Electrons at fillings 1/7, 3/10 and 3/7 of the n = 2 Landau level, above a metal gate

Spin-polarized electrons on the infinite plane are confined to the n = 2 Landau level, with ν particles per flux quantum. Lengths are in magnetic lengths ℓ, and energies in e²/ℓ. A metal plane at distance 0.8 gives each charge an opposite image. The pair potential is v(r) = 1/r − 1/√(r² + 2.56), with transform v̂(k) = 2π(1 − exp(−1.6k))/k. The level's form factor is F = 1 − x + (1/8)x², with x = k². We bound ε, the least interaction energy per particle less the uniform mean field, in this projected model.

Bounds are rounded outwards: lower ones and their terms down, and upper ones (the trial states' energies) up. Gaps and percentages come from the printed numbers.

The guiding centres Rⱼ have a structure factor s = ⟨|Σⱼ exp(ik·Rⱼ)|²⟩/N ≥ 0, averaged over angles and without the mean density's peak. Write x = k² and [f] = ∫s f exp(−x/2) dx. A particle has on average aₘ = 2ν − 2(−1)ᵐ + [Lₘ] ≥ 0 partners of relative angular momentum m, with Laguerre's Lₘ(x). The statistics make aₘ = 0 for even m. With U = (1 − x + (1/8)x²)² v̂/(4π), ε = ε₀ + [U]/2, where ε₀ = −½∫U exp(−x/2) dx = −0.23217, rounded down. Since s ≥ 0, any W ≤ U has [W] ≤ [U]. A certificate is a W whose moment the constraints bound from below. Interval arithmetic proves each inequality for all x > 0.

Those are the pair constraints. For three-fermion operators O, ⟨O†O + OO†⟩ ≥ 0 gives matrix conditions on the same unknowns. T2 is for a pair with odd m and a hole with angular momentum j about it, up to some m + j. Its diagonal is aₘ/4 + [ψ] ≥ 1, where ψ = 2(i!/(i + l)!) xˡ Lᵢ⁽ˡ⁾(x)² exp(−x/2), i = min(m, j) and l = |m − j|. T1 is for three particles, up to some total angular momentum, and starts with 3a₁ + a₃ ≥ 16 − 16/(3ν).

ν = 1/7.
W = 0.0839L₀ + 0.045L₂ + 0.0191L₃ + 0.0658L₄ + 0.0132L₅ = 0.227 − 0.4765x + 0.6291x²/2 − 0.4143x³/6 + 0.1318x⁴/24 − 0.0132x⁵/120 ≤ U

x | 0.5 | 1.2 | 2 | 5.1 | 7 | 13.1
U | 0.1352 | 0.0002 | 0.0792 | 0.1552 | 0.0029 | 12.04
W | 0.0591 | −0.0001 | 0.0641 | 0.1544 | −0.0430 | 12.03

So [W] = 0.3248 − 0.454ν + 0.0191a₃ + 0.0132a₅, and ε ≥ −0.23217 + 0.12997 = −0.10220.

ν = 3/10. Use T2 for m = 3 and j = 2, with ψ = (2/3)x(3 − 3x + (1/2)x²)² exp(−x/2). The optimum with pair constraints alone violates it, with a₃/4 + [ψ] = 0.794.
W = 0.0822L₀ + 0.0396L₂ + 0.022575L₃ + 0.0663L₄ + 0.0105L₅ + 0.0207ψ = 0.221175 − 0.464625x + 0.610125x²/2 − 0.392775x³/6 + 0.1188x⁴/24 − 0.0105x⁵/120 + 0.0207ψ ≤ U

x | 0.5 | 1.2 | 2 | 3.6 | 6.7 | 10 | 15
U | 0.1352 | 0.0002 | 0.0792 | 0.2409 | 0.0015 | 1.925 | 25.70
W | 0.0714 | −0.00003 | 0.0750 | 0.2407 | −0.0001 | 1.861 | 25.67

So [W] = 0.33075 − 0.44235ν + 0.0174a₃ + 0.0105a₅ + 0.0207(a₃/4 + [ψ] − 1), and ε ≥ −0.23217 + 0.09902 = −0.13315.

ν = 3/7. Use T2 for m = 1 and j = 1, with ψ = 2(1 − x)² exp(−x/2). The optimum with pair constraints alone violates it, with a₁/4 + [ψ] = 0.755.
W = 0.0528L₀ + 0.0133L₁ + 0.0323L₂ + 0.0538L₄ + 0.0069L₅ + 0.0532ψ = 0.1591 − 0.3276x + 0.4241x²/2 − 0.2842x³/6 + 0.0883x⁴/24 − 0.0069x⁵/120 + 0.0532ψ ≤ U

x | 0.5 | 1.3 | 2 | 4 | 5.9 | 10 | 15
U | 0.1352 | 0.0029 | 0.0792 | 0.2398 | 0.0607 | 1.925 | 25.70
W | 0.0633 | 0.0028 | 0.0693 | 0.2226 | 0.0604 | 1.821 | 25.70

So [W] = 0.2906 − 0.3182ν + 0.0069a₅ + 0.0532(a₁/4 + [ψ] − 1), and ε ≥ −0.23217 + 0.07711 = −0.15506.

Upper bounds come from Hartree–Fock states. Uniform occupation gives νε₀, and each density wave adds its direct energy less its exchange. One crystal that converged poorly, and one with nearly the same aₘ as another, are left out.

State | ν = 1/7 | ν = 3/10 | ν = 3/7
uniform occupation | −0.0331 | −0.0696 | −0.0995
stripes | −0.0692 (period 6) | −0.1089 (period 6) | −0.1355 (period 6.2)
triangular Wigner crystal | −0.0820 | −0.0960 | −0.1156
triangular crystal of 2-particle bubbles | −0.0590 | −0.1161 | −0.1306
triangular crystal of 3-particle bubbles | – | −0.1071 | −0.1359
triangular crystal of 4-particle bubbles | – | – | −0.1307

Optimized lower bounds follow, first from the pair constraints up to a given m, and last with one group of them left out.

Constraints | ν = 1/7 | ν = 3/10 | ν = 3/7 | Time
s ≥ 0 alone | −0.2322 | −0.2322 | −0.2322 | –
m ≤ 1 | −0.2322 | −0.2322 | −0.2322 | 0.1 s
m ≤ 3 | −0.2322 | −0.2322 | −0.2322 | 0.1 s
m ≤ 5 | −0.1019 | −0.1364 | −0.1605 | 0.05 s
m ≤ 7 | −0.0904 | −0.1329 | −0.1605 | 0.07 s
m ≤ 11 | −0.0877 | −0.1325 | −0.1601 | 0.2 s
m ≤ 15 | −0.0877 | −0.1323 | −0.1600 | 0.1 s
m ≤ 19 | −0.0876 | −0.1322 | −0.1600 | 0.1 s
pairs and T1 to 15 | −0.0876 | −0.1322 | −0.1522 | 0.3 s
pairs and T2 to 4 | −0.0876 | −0.1322 | −0.1541 | 0.1 s
pairs and T2 to 10 | −0.0876 | −0.1299 | −0.1509 | 0.4 s
pairs and T1 to 15 and T2 to 16 | −0.0874 | −0.1287 | −0.1479 | 0.9 s
m ≤ 19 without the statistics' zeros | −0.0876 | −0.1327 | −0.1603 | –
m ≤ 19 without aₘ ≥ 0 | −0.1262 | −0.1456 | −0.1615 | –

With gaps relative to the best trial state's gain over uniform occupation:
At ν = 1/7, −0.0874 ≤ ε ≤ −0.0820 (11%); T1 and T2 close 3.6% of the gap that pairs leave.
At ν = 3/10, −0.1287 ≤ ε ≤ −0.1161 (27%); T1 and T2 close 22% of the gap that pairs leave.
At ν = 3/7, −0.1479 ≤ ε ≤ −0.1359 (33%); T1 and T2 close 50% of the gap that pairs leave.

The first amplitudes at the relaxations' optima are uncertified, and 0 means under 0.0005.

m | 1 | 3 | 5 | 7
pseudopotential Vₘ | 0.0755 | 0.0704 | 0.0474 | 0.0194
ν = 1/7: aₘ with pair constraints | 0 | 0 | 0 | 0
with T1 and T2 | 0 | 0 | 0 | 0
in the best trial state | 0.0005 | 0.01 | 0.10 | 0.39
ν = 3/10: aₘ with pair constraints | 0.96 | 0 | 0 | 1.03
with T1 and T2 | 1.04 | 0 | 0 | 2.55
in the best trial state | 1.02 | 0.20 | 0.73 | 1.33
ν = 3/7: aₘ with pair constraints | 1.90 | 0.14 | 0 | 5.03
with T1 and T2 | 1.60 | 0.77 | 0.62 | 3.02
in the best trial state | 1.57 | 1.04 | 1.22 | 1.71